Forces and potentials from energy bounds for ¹A₁, ³B₂ and ¹B₂ in two electrons on three charges 5/4 (isosceles triangle with apex angle 90°, R = 1.25 bohr)

Two electrons move in the continuum around fixed point charges: X(1) and X(3) are each a distance R from X(2), at an angle of 90°, where R = 1.25. In atomic units Ĥ = h₁ + h₂ + 1/r₁₂, with h = −∇²/2 − (5/4)/r_X(1) − (5/4)/r_X(2) − (5/4)/r_X(3). Energies omit the Coulomb energy among the centres, 2·(25/16)/1.25 + (25/16)/1.768 ≈ 3.384. The point group is C2v, with X(1) at (0, 0.88, −0.29), X(2) at (0, 0, 0.59) and X(3) at (0, −0.88, −0.29). In each of the sectors ¹A₁ (totally symmetric), ³B₂ (transforming like y) and ¹B₂, the levels are E₀ ≤ E₁ ≤ …, with each multiplet counted once. What does an enclosure of E₀ prove about the exact state?

Bounds are rounded outwards (lower ones and ρ down, upper ones up), and the factor 2λ + 2c − s is rounded up. Relative widths come from the printed numbers.

Certified lower bounds on the levels of h include −2.9181 (1a₁), −1.9053 (1b₂), −1.6062 (2a₁), −1.0926 (3a₁), −0.8279 (2b₂) and −0.7730 (3b₂). Their sums bound the levels of Ĥ, as the repulsion is positive. Bazley's projection, 1/r₁₂ ≥ (Q r₁₂ Q)⁻¹ with Q spanned by the pairs of 40 orbitals, restores part of it:

sector | some low configurations without repulsion | Bazley's E₀ ≥ | Bazley's E₁ ≥
¹A₁ | (1a₁)² −5.8362, 1a₁ 2a₁ −4.5243, 1a₁ 3a₁ −4.0107 | −5.0017 | −3.8211
³B₂ | 1a₁ 1b₂ −4.8234, 1a₁ 2b₂ −3.7460, 1a₁ 3b₂ −3.6911 | −4.2693 | −3.4050
¹B₂ | 1a₁ 1b₂ −4.8234, 1a₁ 2b₂ −3.7460, 1a₁ 3b₂ −3.6911 | −4.0382 | −3.3923

A normalized ψ of K correlated Gaussians has λ = ⟨Ĥ⟩ and r = (Ĥ − λ)ψ. Even with half its kinetic energy, h is certified to stay above −3.9. So with T the electrons' kinetic energy and any s > 0, Ĥ + c ≥ (T + s)/2 for c = 7.8 + s/2. Given ρ ≤ E₁ and μ ≥ ⟨r|(Ĥ + c)⁻¹|r⟩, the weighted Temple inequality bounds λ − E₀ by ε = μ(ρ + c)/(ρ − λ). Where Bazley's bound on E₀ is closer, ε is the distance to that. The part χ of ψ orthogonal to the exact state lies above ρ and has ⟨χ|Ĥ − E₀|χ⟩ ≤ ε, so ‖χ‖² ≤ b = ε/(ρ − λ) and ⟨χ|T|χ⟩ ≤ τ = 2ε + (2λ + 2c − s)b. By hydrogen's inequality ⟨χ|1/r|χ⟩ ≤ ‖χ‖‖∇χ‖, its 1/r₁₂ is at most √(bτ), and its Σ1/r over both electrons twice that. For an operator A ≥ 0, √⟨A⟩ obeys the triangle inequality, so the exact mean lies between the two values (√⟨ψ|A|ψ⟩ ± √⟨χ|A|χ⟩)², once the larger is divided by 1 − b. Each step is rounded outwards, with μ covering the rounding of λ, and each ± has one more unit in its last digit for the rounding of the root before it.

¹A₁ has ρ = −3.822, s = 2 and c = 8.8. Some smaller bases give:

K | λ | μ | ε | b | τ | √(T in ψ) ± √τ | exact T
32 | −4.96786 | 0.000821 | 0.00357 | 0.00312 | 0.0249 | 1.446 ± 0.159 | [1.65, 2.59]
64 | −4.968150 | 0.000101 | 0.000439 | 0.000384 | 0.00306 | 1.4465 ± 0.0555 | [1.93, 2.26]
128 | −4.9681831 | 1.03×10⁻⁵ | 0.0000448 | 3.91×10⁻⁵ | 0.000312 | 1.4465 ± 0.0178 | [2.04, 2.15]

At K = 256 (83 s), λ = −4.96818635 and μ = 1.22×10⁻⁶. Rounding up, ε = 0.00000530, b = 0.00000530/1.14618635 = 4.63×10⁻⁶, τ = 2·0.00000530 + 5.67·4.63×10⁻⁶ = 3.69×10⁻⁵ and √(bτ) = 1.31×10⁻⁵.

A | mean in ψ | its root ± √(bound in χ) | exact mean | relative width
T | 2.092354 | 1.44650 ± 0.00609 | [2.074, 2.111] | 1.8%
1/r₁₂ | 0.786307 | 0.88674 ± 0.00363 | [0.779, 0.793] | 1.8%
Σ1/r_X(1) | 1.955483 | 1.39839 ± 0.00513 | [1.941, 1.970] | 1.5%
Σ1/r_X(2) | 2.366513 | 1.53835 ± 0.00513 | [2.350, 2.383] | 1.4%

³B₂ has ρ = −3.405, s = 2 and c = 8.8. Some smaller bases give:

K | λ | μ | ε | b | τ | √(T in ψ) ± √τ | exact T
32 | −4.26022 | 0.000802 | 0.00506 | 0.00592 | 0.0521 | 1.600 ± 0.230 | [1.8, 3.4]
64 | −4.260528 | 8.47×10⁻⁵ | 0.000535 | 0.000626 | 0.00551 | 1.5999 ± 0.0744 | [2.32, 2.81]
128 | −4.2605581 | 1.04×10⁻⁵ | 0.0000656 | 7.67×10⁻⁵ | 0.000675 | 1.5999 ± 0.0261 | [2.47, 2.65]

At K = 256 (82 s), λ = −4.26056148 and μ = 1.48×10⁻⁶. Rounding up, ε = 0.00000934, b = 0.00000934/0.85556148 = 1.10×10⁻⁵, τ = 2·0.00000934 + 7.08·1.10×10⁻⁵ = 9.66×10⁻⁵ and √(bτ) = 3.26×10⁻⁵.

A | mean in ψ | its root ± √(bound in χ) | exact mean | relative width
T | 2.559647 | 1.59989 ± 0.00984 | [2.528, 2.592] | 2.5%
1/r₁₂ | 0.537942 | 0.73345 ± 0.00572 | [0.529, 0.547] | 3.3%
Σ1/r_X(1) | 1.984515 | 1.40873 ± 0.00809 | [1.961, 2.008] | 2.4%
Σ1/r_X(2) | 1.917491 | 1.38473 ± 0.00809 | [1.895, 1.940] | 2.3%

¹B₂ has ρ = −3.393, s = 2 and c = 8.8. Some smaller bases give:

K | λ | μ | ε | b | τ | √(T in ψ) ± √τ | exact T
32 | −3.9995 | 0.00154 | 0.0138 | 0.0228 | 0.202 | 1.527 ± 0.451 | [1.1, 4.1]
64 | −4.00017 | 0.000166 | 0.00148 | 0.00244 | 0.0216 | 1.528 ± 0.148 | [1.90, 2.82]
128 | −4.000231 | 1.96×10⁻⁵ | 0.000175 | 0.000289 | 0.00255 | 1.5275 ± 0.0506 | [2.18, 2.50]

At K = 256 (78 s), λ = −4.0002384 and μ = 2.71×10⁻⁶. Rounding up, ε = 0.0000242, b = 0.0000242/0.6072384 = 3.99×10⁻⁵, τ = 2·0.0000242 + 7.60·3.99×10⁻⁵ = 0.000352 and √(bτ) = 0.000119.

A | mean in ψ | its root ± √(bound in χ) | exact mean | relative width
T | 2.33331 | 1.5275 ± 0.0189 | [2.27, 2.40] | 5.6%
1/r₁₂ | 0.71426 | 0.8451 ± 0.0111 | [0.695, 0.734] | 5.5%
Σ1/r_X(1) | 1.82752 | 1.3519 ± 0.0156 | [1.785, 1.871] | 4.7%
Σ1/r_X(2) | 1.98320 | 1.4083 ± 0.0156 | [1.939, 2.028] | 4.5%

The total energy E is E₀ ∈ [λ − ε, λ] plus the centres' own [3.3838, 3.3839]. The virial theorem gives the force on a uniform stretch, −R dE/dR = E + ⟨T⟩:

state | E | E + ⟨T⟩ | dE/dR | the frame tends to
¹A₁ | [−1.5844, −1.5842] | [0.4896, 0.5268] | [−0.422, −0.391] | expand
³B₂ | [−0.8768, −0.8766] | [1.6512, 1.7154] | [−1.373, −1.320] | expand
¹B₂ | [−0.6165, −0.6163] | [1.6535, 1.7837] | [−1.43, −1.32] | expand

The exact means are ordered (with overlapping ones in braces) as follows.
T: ¹A₁ < ¹B₂ < ³B₂
1/r₁₂: ³B₂ < ¹B₂ < ¹A₁
Σ1/r_X(1): ¹B₂ < {¹A₁, ³B₂}
Σ1/r_X(2): {³B₂, ¹B₂} < ¹A₁